The ground-state spin of Fe₇V as a sulfide-bridged trigonal prism with both ends capped

Sites 1, 5, 6, 7 are Fe²⁺ (s = 2); sites 2, 3, 4 are Fe³⁺ (s = 5/2); site 8 is V³⁺ (s = 1). H = Σ J Sᵢ·Sⱼ over 15 bonds (model values, cm⁻¹):
J = 300 on 2–3, 2–4, 3–4
J = 200 on 1–2, 1–3, 1–4, 5–8, 6–8, 7–8
J = 100 on 2–5, 3–6, 4–7, 5–6, 5–7, 6–7
Without diagonalizing, which total spin from 1/2 to 33/2 has the least energy E(S)? M is the total Sᶻ.

Bounds are rounded outwards (lower ones down, upper ones up). Differences and the percentage come from the printed bounds.

Lieb–Mattis fails on the loop 1–2–3–1, with its 3 antiferromagnetic bonds. A best collinear state turns 3, 4, 5, 8 down and frustrates 1–2, 3–4, 5–8, 6–7, for an energy −12525 + 2×3675 = −5175 and |M| = 1/2.

S(A) sums the spins on the sites A, and a ⊗ b → c gives the sizes of two spins and of their sum. In a coupled state Sᵢ acts as gᵢS(A) (projection theorem), with g = 1 at first. Joining A to B adds the energy K times the product S(A)·S(B), where K = Σ J gᵢgⱼ over the bonds between them:
  Align S(3,7) to 9/2: g = 4/9 for s = 2 and 5/9 for s = 5/2.
  S₅ with S₈, 2 ⊗ 1 → 1: product (2 − 6 − 2)/2 = −3, K = 200, energy −600; g scales by (6 − 3)/2 = 3/2 and −1/2.
  S(3,7) with S₆, 9/2 ⊗ 2 → 5/2: product (8.75 − 24.75 − 6)/2 = −11, K = 100×(5/9) + 100×(4/9) = 100, energy −1100; g scales by (24.75 − 11)/8.75 = 11/7 and −4/7.
  S₁ with S(5,8), 2 ⊗ 1 → 3: product (12 − 6 − 2)/2 = 2, K = 0, energy 0; g scales by (6 + 2)/12 = 2/3 and 1/3.
  S(3,6,7) with S₄, 5/2 ⊗ 5/2 → 1: product (2 − 8.75 − 8.75)/2 = −7.75, K = 300×(55/63) + 100×(44/63) = 20900/63, energy −161975/63; g scales by 1/2 and 1/2.
  S₂ with S(3,4,6,7), 5/2 ⊗ 1 → 3/2: product (3.75 − 8.75 − 2)/2 = −3.5, K = 300×(55/126) + 300×(1/2) = 5900/21, energy −2950/3; g scales by (8.75 − 3.5)/3.75 = 7/5 and −2/5.
  S(1,5,8) with S(2,3,4,6,7), 3 ⊗ 3/2 → 3/2: product (3.75 − 12 − 3.75)/2 = −6, K = 5570/27, energy −11140/9.
So min E ≤ −600 − 1100 − 161975/63 − 2950/3 − 11140/9 = −45445/7, with S = 3/2. A matrix-product state certifies E(1/2) ≤ −6747.1. Any sector with a lower bound above that is out.

Split H − 650M into solvable pieces, whose minima add up to a lower bound. M′ is a piece's own M:
  100 S₂·S₅ − 150M′ is least at 5/2 ⊗ 2 → 1/2: 100×(−7) − 150×(1/2) = −775; likewise S₃·S₆ and S₄·S₇
  50 S₈·S(5,6,7) is least at 1 ⊗ 6 → 5: 50×(−7) = −350
  50 S(2,3,4)² is least at spin 1/2: 50×0.75 = 37.5
  25 S(5,6,8)² − 150M′ is least at spin 2: 25×6 − 150×2 = −150; likewise S(5,7,8)² and S(6,7,8)²
  100 S(1,2,3,4)² − 500M′ is least at spin 3/2: 100×3.75 − 500×(3/2) = −375
  25 S(5,6,7,8)² − 200M′ is least at spin 3: 25×12 − 200×3 = −300
Bonds in several pieces get their full J: 200 + 100 = 300 on 2–3; 2×50 = 100 on 5–6; 4×50 = 200 on 5–8 (and bonds equivalent by symmetry). The pieces' fields total 500 on 1; 500 + 150 = 650 on 2, 3, 4; 200 + 3×150 = 650 on 5, 6, 7, 8. The field missing on single spins costs at most 150×2 = 300. Subtract the squares' s(s+1) terms, 6087.5. The sum is −3×775 − 350 + 37.5 − 3×150 − 375 − 300 − 300 − 6087.5 = −10150, so at M = S, E(S) ≥ −10150 + 650S. That reaches −6747.1 at S ≈ 5.24, and excludes S ≥ 11/2.

A moment bound minimizes ⟨H⟩ requiring only ⟨O†O⟩ ≥ 0 for spin polynomials O of a given degree (at degree 3, scalars and vectors on connected sites), and that S² acts as S(S+1) in the moments used. Optimality adds two facts about a sector's lowest state: ⟨[H, Sᵢ·Sⱼ×Sₖ]⟩ = 0, and ⟨[O, [H, O]]⟩ ≥ 0 for O = Σ c Sᵢ·Sⱼ. Certified bounds on E(S) (costs are for S = 1/2), with a dash where one wasn't run:
S | multiplets | degree 1 (9 moments, <0.1 s) ≥ | degree 2 (100, 0.2 s) ≥ | + optimality (100, 0.4 s) ≥ | + degree 3 (551, 2 s) ≥ | trial ≤
1/2 | 1924 | −7740.8 | −6881.0 | −6856.0 | −6774.6 | −6747.1
3/2 | 3574 | −7777.1 | −6904.3 | −6875.2 | −6791.6 | −6744.7
5/2 | 4735 | −7686.8 | −6784.8 | −6752.1 | −6665.2 | −6638.6
7/2 | 5297 | −7473.3 | −6536.2 | – | – | –
9/2 | 5270 | −7132.1 | −6163.0 | – | – | –
The spins not listed are already excluded.

Degree 1 removes none; degree 2 removes S = 7/2 and 9/2; optimality removes none; degree 3 removes S = 5/2. E(1/2) is enclosed to 27.5 cm⁻¹ (0.41% of 6747.1). The bounds don't decide between S = 1/2 and 3/2. The trial energy for S = 3/2 is 2.4 cm⁻¹ above that for 1/2, and E(3/2) is enclosed to 46.9.

Uncertified, symmetrized ⟨Sᵢ·Sⱼ⟩ at S = 1/2 in the last relaxation (trial state in brackets), for one bond of each symmetry class: −1.70 (−1.71) on 1–2, −3.27 (−3.25) on 2–3, −5.65 (−5.65) on 2–5, −2.18 (−2.17) on 5–6, −0.76 (−0.75) on 5–8.